Two-electron density-matrix bounds for BeNH with Be–N at 1.6 Å, (8e, 9o)

The model geometry is linear, with these bond lengths in Å: Be–N 1.36; N–H 1.00. From there Be–N is set to 1.6 Å, the pieces moving rigidly. H is the Coulomb Hamiltonian of 8 electrons in the 9 natural orbitals of a ¹A₁ CASSCF/cc-pVDZ solution, with 2 inner orbitals (2 a₁) kept full. This finite model is defined by its integrals in double precision, and its lower bounds say nothing about the continuum.

Orbitals (C2v labels; main atomic weights; outer means beyond the valence shells):
1 (a₁): σ(N–H); N 2s 58%, H 1s 30%
2 (a₁): σ(Be–N, N–H); N 2p 57%, N 2s 17%
3 (b₁), 4 (b₂): π(Be–N); N 2p 79%, Be 2p 20%
5 (b₁), 6 (b₂): π*(Be–N); Be 2p 70%, N 2p 20%, non-valence 10%
7 (a₁): σ*(Be–N); Be 2s 53%, Be 2p 19%
8 (a₁): σ*(N–H); H 1s 60%, N 2p 25%
9 (a₁): outer σ

The determinant Φ with occupations |222200000⟩ lies at −69.4984 hartree. E is H's lowest singlet eigenvalue, in millihartree (mEh) from there, and −E will be called the correlation energy. How closely does each positivity condition bound E, and what does it forbid?

Energy bounds are rounded outwards (lower ones down, upper ones up). The gaps and percentages that follow come from the printed numbers, and are rounded down where marked ≥.

⟨H⟩ is linear in the one- and two-electron density matrices (the moments), so its minimum under conditions that every state obeys is a lower bound, here certified in interval arithmetic. The minimizing moments are called the optimum. With annihilators a, occupations n = a†a and their total N, ⟨B†B⟩ ≥ 0 for any linear combination B of monomials aa (D), a†a† (Q) or a†a (G). For aaa (T1) or a†aa (T2), the three-electron terms cancel in ⟨B†B + BB†⟩ ≥ 0. The moments are spin-invariant, and obey the sum rules ⟨X(N − 8)⟩ = ⟨XS_z⟩ = 0 for X = 1 or a†a. So the 8 electrons form 10 singlet and 18 triplet pairs, and the 10 holes 15 and 30. The 570 distinct moments fill blocks of these sizes.
operators | A₁ | A₂ | B₁ | B₂
D, Q, spin 0 | 21 | 4 | 10 | 10
D, Q, spin 1 | 12 | 4 | 10 | 10
G, spin 0 | 33 | 8 | 20 | 20
G, spin 1 | 33 | 8 | 20 | 20
T1, spin 1/2 | 80 | 40 | 60 | 60
T1, spin 3/2 | 20 | 20 | 22 | 22
T2, spin 1/2 | 245 | 120 | 182 | 182
T2, spin 3/2 | 100 | 60 | 82 | 82

H couples Φ by V = 223 mEh to a function with occupations |221111000⟩ that lies Δ = 1035 above it, so those two alone reach about Δ/2 − √(V² + Δ²/4) = −46. Full CI (1,436 ¹A₁ functions) gives a state Ψ with the leading weights |222200000⟩ 0.903, |221111000⟩ 0.018, |220220000⟩ 0.015, |222002000⟩ 0.015, |211210100⟩ 0.0089, |212101100⟩ 0.0089 and occupations 1.977, 1.961, 1.929, 1.929, 0.070, 0.070, 0.038, 0.023, 0.005. Ψ proves E ≤ −164.707 and is numerically exact, so a lower bound's gap to that is its own slack. Among cheaper upper bounds, CISD (78 functions) gives −149.1, CISDT (298 functions) gives −150.0 and CISDTQ (751 functions) gives −163.92.

In the ladder, Pauli caps each spin orbital at one electron. An eigenvalue is the least value of a condition's mean square over B with coefficients of norm 1, and the last column has those below −10⁻⁵ of the next two conditions, at each optimum.
conditions | E ≥ | gap | gap over −E | seconds | eigenvalues
D | −4786 | 4621.293 | 2806% | 0.2 | Q −2.8, G −11
D+Pauli | −2879 | 2714.293 | 1648% | 0.2 | Q −1.0, G −5.7
DQ | −1340 | 1175.293 | 714% | 0.2 | G −2.6, T1 −0.45
DG | −195.9 | 31.193 | 19% | 0.3 | Q −0.052, T1 −0.051
DQG | −189.3 | 24.593 | 15% | 0.4 | T1 −0.012, T2 −0.018
DQG+T1 | −175.86 | 11.153 | 6.8% | 0.7 | T2 −0.0041
DQG+T2 | −166.072 | 1.365 | 0.83% | 4.6 | –
DQG+T1+T2 | −166.071 | 1.364 | 0.83% | 5.4 | –

D alone lets orbital 2 [σ(Be–N, N–H)] hold 3.75 electrons, and Pauli closes 41% of the D gap.

The D+Pauli optimum violates Q, for example on orbitals 1 [σ(N–H)] and 2 [σ(Be–N, N–H)]. Take B₁ = a†₂↑a†₂↓ and B₂ = a†₁↑a†₁↓.
rounded mean of | Ψ | D+Pauli
B₁†B₁ = (1−n₂↑)(1−n₂↓) = 1 − n₂↑ − n₂↓ + n₂↑n₂↓ | 0.007 | 0.088
B₂†B₂ = (1−n₁↑)(1−n₁↓) = 1 − n₁↑ − n₁↓ + n₁↑n₁↓ | 0.004 | −0.064
B₁†B₂ = a₂↓a₂↑a†₁↑a†₁↓ = a†₁↑a†₁↓a₂↓a₂↑ | 0.003 | −0.943
The last column's −0.064 for B₂ is already impossible, and the cross term makes it worse. For B = B₁ + B₂, ⟨B†B⟩ = 0.088 − 0.064 − 2×0.943 = −1.862, against 0.017 in Ψ. In all, Q closes 57% of the D+Pauli gap. Imposing this 2×2 block alone gives E ≥ −2769, or 7.1% of the gain from Q. All of Q on these 2 orbitals gives E ≥ −2554, or 21% of that gain.

The DQ optimum violates G, for example on orbitals 4 [π(Be–N)] and 6 [π*(Be–N)]. Take B₁ = a†₆↑a₄↓ and B₂ = a†₄↑a₆↓.
rounded mean of | Ψ | DQ
B₁†B₁ = n₄↓(1−n₆↑) = n₄↓ − n₄↓n₆↑ | 0.950 | 0.148
B₂†B₂ = (1−n₄↑)n₆↓ = n₆↓ − n₄↑n₆↓ | 0.020 | −0.084
B₁†B₂ = a†₄↓a₆↑a†₄↑a₆↓ = −a†₄↑a†₄↓a₆↓a₆↑ | 0.125 | 0.804
The last column's −0.084 for B₂ is already impossible, and the cross term makes it worse. For B = B₁ − B₂, ⟨B†B⟩ = 0.148 − 0.084 − 2×0.804 = −1.544, against 0.720 in Ψ. In all, G closes 98% of the DQ gap. Imposing this 2×2 block alone gives E ≥ −1302, or 3.3% of the gain from G. All of G on these 2 orbitals gives E ≥ −1278, or 5.4% of that gain.

The DG optimum violates Q, for example on orbitals 3, 4 [π(Be–N)] and 5 [π*(Be–N)]. Take B₁ = a†₅↑a†₅↓, B₂ = a†₄↑a†₄↓ and B₃ = a†₃↑a†₃↓.
rounded mean of | Ψ | DG
B₁†B₁ = (1−n₅↑)(1−n₅↓) = 1 − n₅↑ − n₅↓ + n₅↑n₅↓ | 0.948 | 0.946
B₂†B₂ = (1−n₄↑)(1−n₄↓) = 1 − n₄↑ − n₄↓ + n₄↑n₄↓ | 0.019 | 0.018
B₃†B₃ = (1−n₃↑)(1−n₃↓) = 1 − n₃↑ − n₃↓ + n₃↑n₃↓ | 0.019 | 0.018
B₁†B₂ = a₅↓a₅↑a†₄↑a†₄↓ = a†₄↑a†₄↓a₅↓a₅↑ | −0.011 | −0.031
B₁†B₃ = a₅↓a₅↑a†₃↑a†₃↓ = a†₃↑a†₃↓a₅↓a₅↑ | −0.125 | −0.141
B₂†B₃ = a₄↓a₄↑a†₃↑a†₃↓ = a†₃↑a†₃↓a₄↓a₄↑ | 0.004 | −0.015
For B = B₁ + 2B₂ + 4B₃, the last column gives ⟨B†B⟩ = 0.946 + 4×0.018 + 16×0.018 − 4×0.031 − 8×0.141 − 16×0.015 = −0.186, against 0.348 in Ψ. In all, Q closes 21% of the DG gap. Imposing this 3×3 block alone gives E ≥ −195.5, or 6.1% of the gain from Q. All of Q on these 3 orbitals gives E ≥ −195.5, or 6.1% of that gain.

The DQG optimum violates T1, for example on orbitals 1 [σ(N–H)], 4 [π(Be–N)] and 6 [π*(Be–N)]. Take B₁ = a₄↑a₁↓a₁↑ and B₂ = a₆↓a₆↑a₄↑ (braces are anticommutators).
rounded mean of | Ψ | DQG
{B₁†, B₁} = n₁↑n₁↓n₄↑ + (1−n₁↑)(1−n₁↓)(1−n₄↑) = 1 − n₁↑ − n₁↓ − n₄↑ + n₁↑n₁↓ + n₁↑n₄↑ + n₁↓n₄↑ | 0.9495 | 0.9527
{B₂†, B₂} = n₄↑n₆↑n₆↓ + (1−n₄↑)(1−n₆↑)(1−n₆↓) | 0.0018 | 0.0005
{B₁†, B₂} = [n₄↑ + (1−n₄↑)]a†₁↑a†₁↓a₆↓a₆↑ = a†₁↑a†₁↓a₆↓a₆↑ | −0.0153 | −0.0446
In the last column the cross term's size exceeds the Cauchy–Schwarz limit √(0.9527×0.0005) = 0.0218. For B = B₁ + 14B₂, ⟨B†B + BB†⟩ = 0.9527 + 196×0.0005 − 28×0.0446 = −0.1981, against 0.8739 in Ψ. In all, T1 closes 55% of the DQG gap. Imposing this 2×2 block alone gains next to nothing. All of T1 on these 3 orbitals gains next to nothing.

The DQG optimum violates T2, for example on orbitals 1 [σ(N–H)], 2 [σ(Be–N, N–H)], 3 [π(Be–N)], 5 [π*(Be–N)], 7 [σ*(Be–N)] and 8 [σ*(N–H)]. Take B₁ = a†₇↓a₃↑a₁↑, B₂ = a†₂↓a₈↑a₃↑ and B₃ = a†₂↓a₅↑a₁↑.
rounded mean of | Ψ | DQG
{B₁†, B₁} = n₁↑n₃↑(1−n₇↓) + (1−n₁↑)(1−n₃↑)n₇↓ = n₇↓ + n₁↑n₃↑ − n₁↑n₇↓ − n₃↑n₇↓ | 0.9420 | 0.9439
{B₂†, B₂} = (1−n₂↓)n₃↑n₈↑ + n₂↓(1−n₃↑)(1−n₈↑) | 0.0318 | 0.0373
{B₃†, B₃} = n₁↑(1−n₂↓)n₅↑ + (1−n₁↑)n₂↓(1−n₅↑) | 0.0121 | 0.0063
{B₁†, B₂} = −[n₃↑ + (1−n₃↑)]a†₁↑a†₂↓a₈↑a₇↓ = −a†₁↑a†₂↓a₈↑a₇↓ | −0.0085 | 0.0102
{B₁†, B₃} = [n₁↑ + (1−n₁↑)]a†₂↓a†₃↑a₇↓a₅↑ = a†₂↓a†₃↑a₇↓a₅↑ | −0.0580 | −0.0706
{B₂†, B₃} = [(1−n₂↓) + n₂↓]a†₃↑a†₈↑a₅↑a₁↑ = a†₃↑a†₈↑a₅↑a₁↑ | 0.0101 | 0.0120
For B = B₁ − 3B₂ + 9B₃, the last column gives ⟨B†B + BB†⟩ = 0.9439 + 9×0.0373 + 81×0.0063 − 6×0.0102 − 18×0.0706 − 54×0.0120 = −0.1901, against 0.6699 in Ψ. In all, T2 closes 94% of the DQG gap. Imposing this 3×3 block alone gains next to nothing. All of T2 on these 6 orbitals gives E ≥ −183.76, or 24% of the gain from T2.

The DQG+T1 optimum violates T2, for example on orbitals 1 [σ(N–H)], 3 [π(Be–N)], 5 [π*(Be–N)] and 9 [outer σ]. Take B₁ = a†₁↓a₉↑a₃↓ and B₂ = a†₉↓a₉↑a₅↓.
rounded mean of | Ψ | DQG+T1
{B₁†, B₁} = (1−n₁↓)n₃↓n₉↑ + n₁↓(1−n₃↓)(1−n₉↑) = n₁↓ − n₁↓n₃↓ − n₁↓n₉↑ + n₃↓n₉↑ | 0.03507 | 0.03920
{B₂†, B₂} = n₅↓n₉↑(1−n₉↓) + (1−n₅↓)(1−n₉↑)n₉↓ | 0.00104 | −0.00010
{B₁†, B₂} = [n₉↑ + (1−n₉↑)]a†₃↓a†₉↓a₅↓a₁↓ = a†₃↓a†₉↓a₅↓a₁↓ | 0.00287 | 0.00331
The last column's −0.00010 for B₂ is already impossible, and the cross term makes it worse. For B = B₁ − 7B₂, ⟨B†B + BB†⟩ = 0.03920 − 49×0.00010 − 14×0.00331 = −0.01204, against 0.04585 in Ψ. In all, T2 closes 88% of the DQG+T1 gap. Imposing this 2×2 block alone gains next to nothing. All of T2 on these 4 orbitals gives E ≥ −175.83, or 0.3% of the gain from T2.

The optima's moments, here and above, are uncertified. In this selection, n with no arrow counts both spins, and S is an orbital's spin.
rounded mean of | Ψ | DQG+T1+T2 | DQG+T1 | DQG | DQ
n₁ | 1.977 | 1.977 | 1.975 | 1.968 | 1.263
n₂ | 1.961 | 1.959 | 1.956 | 1.954 | 1.245
n₃, n₄ | 1.929 | 1.927 | 1.920 | 1.917 | 1.218
n₅, n₆ | 0.070 | 0.072 | 0.077 | 0.079 | 0.755
n₇ | 0.038 | 0.039 | 0.044 | 0.045 | 0.743
n₈ | 0.023 | 0.024 | 0.026 | 0.031 | 0.724
n₉ | 0.005 | 0.005 | 0.006 | 0.010 | 0.079
a†₅↑a†₅↓a₃↓a₃↑ | −0.125 | −0.127 | −0.131 | −0.126 | −0.804
a†₇↑a†₇↓a₂↓a₂↑ | −0.064 | −0.064 | −0.074 | −0.072 | 0.021
a†₈↑a†₈↓a₁↓a₁↑ | −0.055 | −0.055 | −0.058 | −0.067 | 0.088
S₃·S₅ | −0.017 | −0.016 | −0.018 | −0.017 | 0.676
S₂·S₇ | −0.010 | −0.010 | −0.009 | −0.009 | −0.047

So −166.071 ≤ E ≤ −164.707. CISD provably holds at least 149.1/189.3 ≥ 78.7% of the correlation energy by DQG, and 149.1/166.071 ≥ 89.7% by DQG+T1+T2.